Ground-state phase diagram of the Ising model on the honeycomb lattice

The infinite honeycomb lattice consists of the integer points (x, y) with x − y not divisible by 3, with metric R² = x² + xy + y². Each site has a spin σ = ±1, and H = Σ J σᵢσⱼ, counting each pair once, with couplings labelled by symmetry class.

class | R² | example | pairs per site
1 | 1 | (1,0) to (0,1) | 3/2
2 | 3 | (2,0) to (0,1) | 3

Bound the ground-state energy per site, E₀, for all real J₁ and J₂.

With spatial averages C = ⟨σᵢσⱼ⟩, the energy per site is E = (3/2)J₁C₁ + 3J₂C₂. An inequality that holds in every state of a small cluster can be averaged over all the cluster's symmetry images. That makes it a linear constraint on these moments in any configuration, periodic or not. Below, a, b, c, … are the values on a cluster's sites, in order, and brackets give the classes of their pairs.

On the triangle a (1,0), b (2,0), c (0,1) [ab, ac in class 1; bc in 2], ⟨(b+c−a)²⟩ = 3 − 4C₁ + 2C₂ ≥ 1, as the sum is odd, so L₁ = 1 − 2C₁ + C₂ ≥ 0.
On the equilateral triangle a (2,0), b (0,1), c (1,2) [all pairs in class 2], (a+b+c)² ≥ 1 gives L₂ = 1 + 3C₂ ≥ 0.
On the sites of L₁, (a+b+c)² ≥ 1 gives L₃ = 1 + 2C₁ + C₂ ≥ 0.

These, with the obvious 1 − C₂ ≥ 0, enclose a polygon with 4 vertices. As E is linear, its least value at a vertex bounds E₀ from below.

vertex | k with Lₖ = 0 | C₁ | C₂ | E
I | 1 | 1 | 1 | (3J₁ + 6J₂)/2
II | 3 | −1 | 1 | (6J₂ − 3J₁)/2
III | 1, 2 | 1/3 | −1/3 | (J₁ − 2J₂)/2
IV | 2, 3 | −1/3 | −1/3 | (−J₁ − 2J₂)/2

Periodic structures realize these:
I: σ = +1 everywhere.
II: σ = −1 only where x − y ≡ 1 mod 3 (2-site cell).
III: σ = −1 only where x − y ≡ 1, 2 mod 6 (4-site cell).
IV: σ = −1 only where x + y ≡ 0 mod 2 (4-site cell).

As all 4 are realized, the bound is always exact. A realized vertex is a ground state wherever no adjacent vertex (in brackets) is lower:
I: J₁ ≤ 0 (II), J₁ + 4J₂ ≤ 0 (III).
II: J₁ ≥ 0 (I), J₁ ≥ 4J₂ (IV).
III: J₁ + 4J₂ ≥ 0 (I), J₁ ≤ 0 (IV).
IV: 4J₂ ≥ J₁ (II), J₁ ≥ 0 (III).

The last table starts from the box in which each moment has its own range, and admits the Lₖ by cluster size. It counts the region's vertices and those that a structure realizes. The searches whose results were kept took 0.5 s.

inequalities | vertices | realized | relative area
none | 4 | 2 | 2.25
up to 3 sites | 4 | 4 | 1.00